Frustrating spins 5/2 on a square pyramid

All 5 sites have spin s = 5/2. H = Σ J Sᵢ·Sⱼ over 8 bonds:
J = 3 on 1–5, 3–5
J = 1 on 1–2, 1–4, 2–3, 3–4
J = x on 2–5, 4–5
As x rises from 0, bound the first point x* at which the ground state's total spin changes.

Bounds are rounded outwards (lower ones down, upper ones up), and the intercepts and slopes of the states' lines are rounded up. Percentages come from the printed bounds.

Write H = A + xB. For x ≤ 0, Lieb–Mattis applies to the sublattices {1,3} and {2,4,5}, of spins 2×5/2 = 5 and 3×5/2 = 15/2, so S = 5/2. Let E be the lowest energy with S = 5/2, and F that of the other 12 sectors. Certified diagonalization (<0.1 s) gives, at x = 0:
S | multiplets | energy ≥ | slope ⟨B⟩ ≤
1/2 | 45 | −62.297 | 7.386
3/2 | 84 | −66.946 | 9.714
5/2 | 111 | −71.651 | 12.093
7/2 | 120 | −66.926 | 11.514
9/2 | 115 | −60.780 | 10.758
11/2 | 100 | −53.144 | 9.823
The 7 sectors left out have energy ≥ −43.898.

Split B into solvable pieces, with S(…) summing spins:
  S₅·S(2,4) ≥ −(5/2)×(5 + 1) = −15
So B ≥ −15. By Weyl, F ≥ −66.946 − 15x while E's state at x = 0 gives E ≤ −71.65 + 12.093x, so x* ≥ 4.704/27.093 ≥ 0.173.

E and F are concave, so they lie above their chords and below their states' lines ⟨A⟩ + x⟨B⟩. The spin holds while one of E's lines is under F's chords, and has changed once one of F's lines is under E's chords. A coarse scan first finds the spin changed at x = 3, so start there.
x = 3: E ≥ −60.001 with line −37.499 − 7.499x, and F ≥ −62.001 (S = 9/2) with line −31.999 − 9.999x.
  −71.65 + 12.093x minus F's chord is −4.704 at 0 and 26.63 at 3, so x* ≥ 3×4.704/31.334 ≥ 0.45.
  −31.999 − 9.999x minus E's chord is 39.652 at 0 and −1.995 at 3, so x* ≤ 3×39.652/41.647 ≤ 2.86.
x = 2: E ≥ −54.804 with line −51.047 − 1.878x, and F ≥ −54.68 (S = 7/2) with line −46.466 − 4.106x.
  −71.65 + 12.093x minus F's chord is −4.704 at 0 and 7.216 at 2, so x* ≥ 2×4.704/11.92 ≥ 0.78.
  −31.999 − 9.999x minus E's chord is 2.807 at 2 and −1.995 at 3, so x* ≤ 2 + 1×2.807/4.802 ≤ 2.59.
x = 1.5: E ≥ −55.573 with line −64.229 + 5.771x, and F ≥ −53.981 (S = 3/2) with line −57.262 + 2.189x.
  [0, 1.5] is safe: at worst, where two of E's lines meet at 7.421/6.322, −57.454 < −56.801.
  −64.229 + 5.771x minus F's chord is −1.5915 at 1.5 and 1.993 at 2, so x* ≥ 1.5 + 0.5×1.5915/3.5845 ≥ 1.72.
x = 1.9: E ≥ −54.67 with line −53.181 − 0.783x, and F ≥ −54.31 (S = 7/2) with line −48.104 − 3.265x.
  [1.5, 1.9] is safe: at worst, at 1.9, −54.668 < −54.310.
  [1.9, 2] is safe: at worst, at 2, −54.803 < −54.680.
  −51.047 − 1.878x minus F's chord is −0.123 at 2 and 5.32 at 3, so x* ≥ 2 + 1×0.123/5.443 ≥ 2.02.
x = 2.3: E ≥ −55.7537 with line −45.9125 − 4.2787x, and F ≥ −56.2208 (S = 7/2) with line −42.3162 − 6.0454x.
  −51.047 − 1.878x minus F's chord is −0.123 at 2 and 0.8544 at 2.3, so x* ≥ 2 + 0.3×0.123/0.9774 ≥ 2.037.
  −46.466 − 4.106x minus E's chord is 0.126 at 2 and −0.1561 at 2.3, so x* ≤ 2 + 0.3×0.126/0.2821 ≤ 2.134.
x = 2.1: E ≥ −55.0391 with line −49.1603 − 2.7993x, and F ≥ −55.1276 (S = 7/2) with line −44.9699 − 4.8369x.
  −51.047 − 1.878x minus F's chord is −0.123 at 2 and 0.1368 at 2.1, so x* ≥ 2 + 0.1×0.123/0.2598 ≥ 2.047.
  −44.9699 − 4.8369x minus E's chord is 0.1603 at 2 and −0.08829 at 2.1, so x* ≤ 2 + 0.1×0.1603/0.24859 ≤ 2.065.
x = 2.06: E ≥ −54.9341 with line −49.8897 − 2.4487x, and F ≥ −54.9397 (S = 7/2) with line −45.5532 − 4.5564x.
  −49.8897 − 2.4487x minus F's chord is −0.1071 at 2 and 0.005678 at 2.06, so x* ≥ 2 + 0.06×0.1071/0.112778 ≥ 2.0569.
  −45.5532 − 4.5564x minus E's chord is 0.138 at 2 and −0.005284 at 2.06, so x* ≤ 2 + 0.06×0.138/0.143284 ≤ 2.0578.

So 2.0569 ≤ x* ≤ 2.0578. The width is 0.044% of the lower end, and Weyl's bound reached 8.4% of that end. To first order in x, S = 3/2 would cross at (−66.946 + 71.651)/(12.093 − 9.714) ≈ 1.98. Classical spins start to cant near 1.20. Further diagonalization finds a ground state with S = 7/2 at x = 2.07; S = 9/2 at x = 3; S = 13/2 at x = 5; S = 15/2 at x = 10.